Ground-state bootstrap of coupled anharmonic modes

On the whole of ℝ², with ħ = 1, H = ½(p_x² + p_y²) + V and
  V = x⁴ + 2y² + 0.5y⁴ + x²y² − 0.1xy².
Bound the ground energy E₀ on both sides.

Bounds, including derived ones, are rounded outwards (lower ones down, upper ones up). Widths and growth factors come from the printed numbers, and keep two significant digits.

The ground state is invariant under y → −y. The partial derivatives of V are
  V_x = 4x³ + 2xy² − 0.1y²
  V_y = 2x²y + 2y³ − 0.2xy + 4y
Stationarity, ⟨[H, O]⟩ = 0, gives
  O = xp_x: ⟨p_x²⟩ = 4⟨x⁴⟩ + 2⟨x²y²⟩ − 0.1⟨xy²⟩
  O = yp_y: ⟨p_y²⟩ = 2⟨x²y²⟩ + 2⟨y⁴⟩ − 0.2⟨xy²⟩ + 4⟨y²⟩
  O = p_x: 4⟨x³⟩ + 2⟨xy²⟩ − 0.1⟨y²⟩ = 0
So E₀ = ⟨ε⟩, with ε = 3x⁴ + 3x²y² + 1.5y⁴ − 0.25xy² + 4y².

Every state has ⟨O†O⟩ ≥ 0, and the ground state also has ⟨O†[H, O]⟩ ≥ 0, as O cannot lower its energy. For O = ∂_x + W, with a polynomial W, these are ⟨P⟩ ≥ 0 and ⟨N⟩ ≥ 0, where
  P = xV_x + W² − W_x, N = ½V_xx − 2WV_x + 0.5|∇W|², and likewise in the other variables.

From below:
  O = ∂_x + 1.4x − 0.1y²: P₁ = 4x⁴ + 2x²y² + 0.01y⁴ − 0.38xy² + 1.96x² − 1.4
  O = ∂_y + 2.3y: P₂ = 2x²y² + 2y⁴ − 0.2xy² + 9.29y² − 2.3
  ε − 0.5P₁ − 0.5P₂ = x⁴ + x²y² + 0.495y⁴ + 0.04xy² − 0.98x² − 0.645y² + 1.85
This equals 1.57 + Σ vᵀGv, where the positive pivots of G's Gaussian elimination show that it is a sum of squares:
  v = (y², x², 1), G = [0.495, 0.48, −0.329; 0.48, 1, −0.49; −0.329, −0.49, 0.28], pivots ≈ 0.50, 0.53, 0.0066
  v = (xy, y), G = [0.04, 0.02; 0.02, 0.013], pivots ≈ 0.040, 0.0030
Hence E₀ ≥ 1.57.

From above:
  O = ∂_x + 2.6x: N₃ = −20.8x⁴ − 10.4x²y² + 0.52xy² + 6x² + y² + 3.38
  O = ∂_y + 2.5y: N₄ = −10x²y² − 10y⁴ + xy² + x² − 17y² − 0.1x + 5.125
  −ε − 0.2N₃ − 0.2N₄ = 1.16x⁴ + 1.08x²y² + 0.5y⁴ − 0.054xy² − 1.4x² − 0.8y² + 0.02x − 1.701
This equals −2.16 + vᵀGv:
  v = (y², x², x, 1), G = [0.5, 0.54, −0.027, −0.4; 0.54, 1.16, 0, −0.704; −0.027, 0, 0.008, 0.01; −0.4, −0.704, 0.01, 0.459], pivots ≈ 0.50, 0.58, 0.0051, 0.0098
Hence E₀ ≤ 2.16.

Give weight 1 to x and y and weight 2 to each momentum. Both conditions, for all O up to a total weight, and stationarity, for products of two such O, form a semidefinite program in the moments. Its least and greatest ⟨H⟩ bound E₀, and its duals are checked exactly. The width between the bounds is relative to the zero-point energy, E₀ − min V ≈ 1.81.

constraints | free moments | lower | upper | width | seconds
⟨V⟩ with position moments only | 8 | −0.0001 | none | — | 0.02
weight 2, without ⟨O†[H, O]⟩ ≥ 0 | 7 | 1.58 | none | — | 0.03
weight 2 (8 operators) | 10 | 1.58 | 2.15 | 0.31 | 0.04
weight 3 (16 operators) | 20 | 1.8043 | 1.829 | 0.014 | 0.07
weight 4 (30 operators) | 30 | 1.8059520 | 1.80624 | 1.6×10⁻⁴ | 0.2
weight 5 (50 operators) | 48 | 1.80595885 | 1.80595921 | 2.0×10⁻⁷ | 0.8

Trial states give E₀ ≤ 1.8071 (Hartree product) and E₀ ≤ 1.80595887 (44 oscillator states a variable). The bootstrap's upper bound passes the first at weight 4.

With constraints left out at weight 4, each bound's distance from the opposite end of the best interval, [1.80595885, 1.80595887], grows by the factor in brackets:

restriction | lower | upper
no product of two momenta | 1.805900 (×8.6) | 1.80627 (×1.1)
⟨O†[H, O]⟩ ≥ 0 only to weight 3, stationarity kept | 1.8043 (×240) | 1.829 (×82)
⟨O†O⟩ only to weight 3 | 1.8046 (×200) | 1.8119 (×21)
no O of weight 4 acts on x | 1.8044 (×230) | 1.827 (×75)
no O of weight 4 acts on y | 1.80581 (×22) | 1.8120 (×21)

The same constraints bound other means. The further columns are uncertified.

mean of | certified at weight 4 | a loose optimum at weight 2, without ⟨O†[H, O]⟩ ≥ 0 | Hartree product state
x | [0.00586, 0.00620] | 0.0046 | 0.0063
x² | [0.27393, 0.27430] | 0.36 | 0.27
y² | [0.20887, 0.20891] | 0.22 | 0.21
x²y² | [0.05507, 0.05517] | 0.080 | 0.057
x⁴ | [0.20490, 0.20506] | 0.13 | 0.20
p_x² | [0.92977, 0.93019] | 0.69 | 0.93

The covariance of x² and y² is in [−0.00224, −0.00204], so they are anticorrelated. O = y + 0.01xy − 0.04x²y − 0.03y³ has zero mean, ⟨O[H, O]⟩ ≤ 0.4714 and ⟨O²⟩ ≥ 0.1971, so E₁ − E₀ ≤ 2.392 (diagonalization gives 1.810). The variance of x is at least 0.273, so the dipole sum rule makes its polarizability at least 4 × 0.273² ≥ 0.298.